Rotating before bounding: six Pauli strings on three qubits

Each site has a spin ½ with Pauli matrices X, Y, Z, and a string is a product of these. Enclose the lowest eigenvalue E₀ of
  (a) H = −X₁ + Y₁X₂ + X₁Z₂ + Z₁Z₂ − Z₂X₃ + Z₁X₂Y₃
  (b) H = X₁ + Y₁X₂ − X₁Z₂ + 2Z₁Z₂ − 2Z₂X₃ + Z₁X₂Y₃
  (c) H = −2X₁ − Y₁X₂ − 3X₁Z₂ − 3Z₁Z₂ + 3Z₂X₃ + Z₁X₂Y₃

Bounds, including intermediate ones, are rounded outwards (lower ones down, upper ones up). Percentages come from the rounded numbers as printed.

(a) A sum Σ aP of mutually anticommuting strings squares to Σ a², so it is at least −√(Σ a²). Splitting the terms into such groups,
  −X₁ + Y₁X₂ + Z₁X₂Y₃ ≥ −√(1 + 1 + 1) = −√3
  X₁Z₂ + Z₁Z₂ ≥ −√(1 + 1) = −√2
  −Z₂X₃ ≥ −1
and E₀ ≥ −1 − √2 − √3 ≥ −4.1463.

A unitary U = exp(iθG/2) keeps the spectrum but changes this bound, so G and θ can be chosen to improve it. A string P that anticommutes with G becomes U†PU = cP + i·sPG, where c = cos θ and s = sin θ. G = Y₁ with c = 0.96, s = −0.28 sends
  −X₁ → −0.96X₁ − 0.28Z₁, X₁Z₂ → 0.96X₁Z₂ + 0.28Z₁Z₂, Z₁Z₂ → 0.96Z₁Z₂ − 0.28X₁Z₂, Z₁X₂Y₃ → 0.96Z₁X₂Y₃ − 0.28X₁X₂Y₃
and gives H′ = −0.96X₁ − 0.28Z₁ + Y₁X₂ + 0.68X₁Z₂ + 1.24Z₁Z₂ − Z₂X₃ + 0.96Z₁X₂Y₃ − 0.28X₁X₂Y₃.

Grouping again,
  −0.96X₁ + 1.24Z₁Z₂ + 0.96Z₁X₂Y₃ ≥ −1.839
  −0.28Z₁ + 0.68X₁Z₂ − 0.28X₁X₂Y₃ ≥ −0.787
  Y₁X₂ − Z₂X₃ ≥ −1.415
so E₀ ≥ −4.041.

For an upper bound, use the original H and take the state (unnormalized, with Z = 1 on ↑):
  i|↑↑↑⟩ + 2i|↑↑↓⟩ − 6|↑↓↑⟩ + 7|↑↓↓⟩ − i|↓↑↑⟩ − 4i|↓↑↓⟩ − 4|↓↓↑⟩ + 4|↓↓↓⟩ on sites 1, 2 and 3, with ⟨X₁⟩ = 86/139, ⟨X₁Z₂⟩ = −122/139, ⟨Y₁X₂⟩ = −52/139, ⟨Z₁Z₂⟩ = −65/139, ⟨Z₂X₃⟩ = 128/139, ⟨Z₁X₂Y₃⟩ = −78/139
This gives ⟨H⟩ = −86/139 − 52/139 − 122/139 − 65/139 − 128/139 − 78/139 = −531/139 ≤ −3.8201.

Hence −4.041 ≤ E₀ ≤ −3.8201, a gap of 5.8% of the trial energy's depth below the spectrum's mean (at 0). Numerically (uncertified) E₀ ≈ −3.8315, so the lower bound has 95% of the slack.

(b) Grouping the terms,
  X₁ + 2Z₁Z₂ + Z₁X₂Y₃ ≥ −√(1 + 4 + 1) = −√6
  Y₁X₂ − 2Z₂X₃ ≥ −√(1 + 4) = −√5
  −X₁Z₂ ≥ −1
and E₀ ≥ −1 − √5 − √6 ≥ −5.6856.

G = Y₁ with c = 0.96, s = 0.28 sends
  X₁ → 0.96X₁ − 0.28Z₁, −X₁Z₂ → −0.96X₁Z₂ + 0.28Z₁Z₂, 2Z₁Z₂ → 1.92Z₁Z₂ + 0.56X₁Z₂, Z₁X₂Y₃ → 0.96Z₁X₂Y₃ + 0.28X₁X₂Y₃
and gives H′ = 0.96X₁ − 0.28Z₁ + Y₁X₂ − 0.4X₁Z₂ + 2.2Z₁Z₂ − 2Z₂X₃ + 0.96Z₁X₂Y₃ + 0.28X₁X₂Y₃.

Grouping again,
  0.96X₁ + 2.2Z₁Z₂ + 0.96Z₁X₂Y₃ ≥ −2.586
  −0.28Z₁ − 0.4X₁Z₂ + 0.28X₁X₂Y₃ ≥ −0.563
  Y₁X₂ − 2Z₂X₃ ≥ −2.237
so E₀ ≥ −5.386.

For an upper bound, use the original H and take the state:
  −i|↑↑↑⟩ − i|↑↑↓⟩ + 5|↑↓↑⟩ − 4|↑↓↓⟩ − 3i|↓↑↑⟩ − i|↓↑↓⟩ − 2|↓↓↑⟩ + 2|↓↓↓⟩ on sites 1, 2 and 3, with ⟨X₁⟩ = −28/61, ⟨X₁Z₂⟩ = 44/61, ⟨Y₁X₂⟩ = −22/61, ⟨Z₁Z₂⟩ = −41/61, ⟨Z₂X₃⟩ = 56/61, ⟨Z₁X₂Y₃⟩ = −34/61
This gives ⟨H⟩ = −28/61 − 22/61 − 44/61 + 2·(−41/61) − 2·(56/61) − 34/61 = −322/61 ≤ −5.2786.

Hence −5.386 ≤ E₀ ≤ −5.2786, a gap of 2.0% of the trial energy's depth below the spectrum's mean (at 0). Numerically E₀ ≈ −5.3033, so the lower bound has 77% of the slack.

(c) Grouping the terms,
  −2X₁ + Z₁X₂Y₃ ≥ −√(4 + 1) = −√5
  −Y₁X₂ + 3Z₂X₃ ≥ −√(1 + 9) = −√10
  −3X₁Z₂ − 3Z₁Z₂ ≥ −√(9 + 9) = −3√2
and E₀ ≥ −3√2 − √5 − √10 ≥ −9.6410.

G = Y₁ with c = 0.6, s = 0.8 sends
  −2X₁ → −1.2X₁ + 1.6Z₁, −3X₁Z₂ → −1.8X₁Z₂ + 2.4Z₁Z₂, −3Z₁Z₂ → −1.8Z₁Z₂ − 2.4X₁Z₂, Z₁X₂Y₃ → 0.6Z₁X₂Y₃ + 0.8X₁X₂Y₃
and gives H′ = −1.2X₁ + 1.6Z₁ − Y₁X₂ − 4.2X₁Z₂ + 0.6Z₁Z₂ + 3Z₂X₃ + 0.6Z₁X₂Y₃ + 0.8X₁X₂Y₃.

Grouping again,
  −1.2X₁ + 0.6Z₁Z₂ + 0.6Z₁X₂Y₃ ≥ −1.47
  1.6Z₁ − 4.2X₁Z₂ + 0.8X₁X₂Y₃ ≥ −4.566
  −Y₁X₂ + 3Z₂X₃ ≥ −3.163
so E₀ ≥ −9.199.

For an upper bound, use the original H and take the state:
  7|↑↑↑⟩ − 7|↑↑↓⟩ − i|↑↓↑⟩ − i|↑↓↓⟩ + 4|↓↑↑⟩ − 4|↓↑↓⟩ + 2i|↓↓↑⟩ + i|↓↓↓⟩ on sites 1, 2 and 3, with ⟨X₁⟩ = 106/137, ⟨X₁Z₂⟩ = 118/137, ⟨Y₁X₂⟩ = 14/137, ⟨Z₁Z₂⟩ = 69/137, ⟨Z₂X₃⟩ = −136/137, ⟨Z₁X₂Y₃⟩ = −52/137
This gives ⟨H⟩ = −2·(106/137) − 14/137 − 3·(118/137) − 3·(69/137) + 3·(−136/137) − 52/137 = −1247/137 ≤ −9.1021.

Hence −9.199 ≤ E₀ ≤ −9.1021, a gap of 1.1% of the trial energy's depth below the spectrum's mean (at 0). Numerically E₀ ≈ −9.1384, so the lower bound has 63% of the slack.